4 bosons with Coulomb and linear forces in 2D

In the 2D continuum (ħ = 1), 4 bosons have H = Σ pᵢ²/2 + Σ (−1/rᵢⱼ + rᵢⱼ/10), with 6 pairs. Bound the lowest energy E at zero total momentum.

Final and intermediate bounds are rounded outwards (lower ones down, upper ones up), with their coefficients rounded in the safe direction. Gaps come from the printed numbers.

1. Hall and Post's identity. At zero total momentum Σ pᵢ² = Σ (pᵢ − pⱼ)²/4, so H is 1/2 of a sum over pairs of h = −∇² − 2/r + r/5.

2. A Coulomb envelope. Positive powers of r are convex in 1/r, so they lie above their tangents, and −∇² − g/r ≥ −g²/(2ℓ + 1)² at angular momentum ℓ.
Touching at r = 0.2, h ≥ −∇² + 0.08 − 2.008/r ≥ 0.08 − 2.008²/1 ≥ −3.9521.
So E ≥ 3(−3.9521) ≥ −11.857.

3. Local energies. If φu > 0 and Q = r(h − ε)(φu)/φ ≥ 0, then h ≥ ε at that angular momentum, by Barta's inequality. The polynomial u is the series solution of Q = 0, cut off and rounded down.
ε = −3.920, φ = exp(−2.2r): Q = −ru″ − (1 − 4.4r)u′ + (0.2 − 0.92r + 0.2r²)u.
Then u = 1 + 0.2r gives Q ≥ 0.016r² + 0.04r³ ≥ 0.
Hence E ≥ 3(−3.920) = −11.76.

4. A trial state. With all 4 in exp(−r²/2), the relative motion has the oscillator energy 3, half of it kinetic, and Σ⟨1/rᵢⱼ⟩ = 6·√(π/2) ≥ 7.5198 and Σ⟨rᵢⱼ⟩ = 6·√(π/2) ≤ 7.5199.

5. The upper bound. Stretching that state by t gives ⟨H⟩ ≤ 3/(2t²) − 7.5198/t + 0.75199t. At t = 0.39, E ≤ −9.126.

Result: −11.76 ≤ E ≤ −9.126. Relative to the trial state's kinetic energy, (3/2)/0.39² ≈ 9.86, the gaps are 27.7% (Coulomb envelope) and 26.7% (last polynomial). The pair's numerical solution, which guided each ε, would give −11.703 (uncertified).

Second case. 4 bosons have H = Σ pᵢ²/2 + Σ (−1/rᵢⱼ + rᵢⱼ/4), with 6 pairs.

1. Hall and Post's identity. At zero total momentum Σ pᵢ² = Σ (pᵢ − pⱼ)²/4, so H is 1/2 of a sum over pairs of h = −∇² − 2/r + r/2.

2. A Coulomb envelope.
Touching at r = 0.2, h ≥ −∇² + 0.2 − 2.02/r ≥ 0.2 − 2.02²/1 ≥ −3.881.
So E ≥ 3(−3.881) ≥ −11.65.

3. Local energies.
ε = −3.80, φ = exp(−2.4r): Q = −ru″ − (1 − 4.8r)u′ + (0.4 − 1.96r + 0.5r²)u.
Then u = 1 + 0.4r gives Q ≥ 0.12r − 0.284r² + 0.2r³ ≥ 0, as 0.284² ≤ 4·0.12·0.2.
ε = −3.765, φ = exp(−2.6r): Q = −ru″ − (1 − 5.2r)u′ + (0.6 − 2.995r + 0.5r²)u.
Then u = 1 + 0.6r + 0.12r² gives Q ≥ 0.005r + 0.023r² − 0.0594r³ + 0.06r⁴ ≥ 0, as 0.0594² ≤ 4·0.023·0.06.
The first polynomial gives E ≥ 3(−3.80) = −11.4, and the last E ≥ 3(−3.765) ≥ −11.30.

4. A trial state. As in the last case.

5. The upper bound. Stretching that state by t gives ⟨H⟩ ≤ 3/(2t²) − 7.5198/t + 1.8800t. At t = 0.38, E ≤ −8.68.

Result: −11.30 ≤ E ≤ −8.68. Relative to the trial state's kinetic energy, (3/2)/0.38² ≈ 10.4, the gaps are 28.6% (Coulomb envelope), 26.2% (first polynomial) and 25.2% (last polynomial). The pair's numerical solution would give −11.27 (uncertified).

Third case. 4 bosons have H = Σ pᵢ²/2 + Σ (−1/rᵢⱼ + rᵢⱼ), with 6 pairs.

1. Hall and Post's identity. At zero total momentum Σ pᵢ² = Σ (pᵢ − pⱼ)²/4, so H is 1/2 of a sum over pairs of h = −∇² − 2/r + 2r.

2. A Coulomb envelope.
Touching at r = 0.2, h ≥ −∇² + 0.8 − 2.08/r ≥ 0.8 − 2.08²/1 ≥ −3.527.
So E ≥ 3(−3.527) ≥ −10.59.

3. Local energies.
ε = −3.19, φ = exp(−2.7r): Q = −ru″ − (1 − 5.4r)u′ + (0.7 − 4.1r + 2r²)u.
Then u = 1 + 0.7r gives Q ≥ 0.17r − 0.87r² + 1.4r³ ≥ 0, as 0.87² ≤ 4·0.17·1.4.
ε = −3.097, φ = exp(−3.2r): Q = −ru″ − (1 − 6.4r)u′ + (1.2 − 7.143r + 2r²)u.
Then u = 1 + 1.2r + 0.494r² gives Q ≥ 0.001r + 0.3444r² − 1.129r³ + 0.988r⁴ ≥ 0, as 1.129² ≤ 4·0.3444·0.988.
The first polynomial gives E ≥ 3(−3.19) = −9.57, and the last E ≥ 3(−3.097) ≥ −9.30.

4. A trial state. As in the last case.

5. The upper bound. Stretching that state by t gives ⟨H⟩ ≤ 3/(2t²) − 7.5198/t + 7.5199t. At t = 0.35, E ≤ −6.60.

Result: −9.30 ≤ E ≤ −6.60. Relative to the trial state's kinetic energy, (3/2)/0.35² ≈ 12.2, the gaps are 32.7% (Coulomb envelope), 24.3% (first polynomial) and 22.1% (last polynomial). The pair's numerical solution would give −9.21 (uncertified).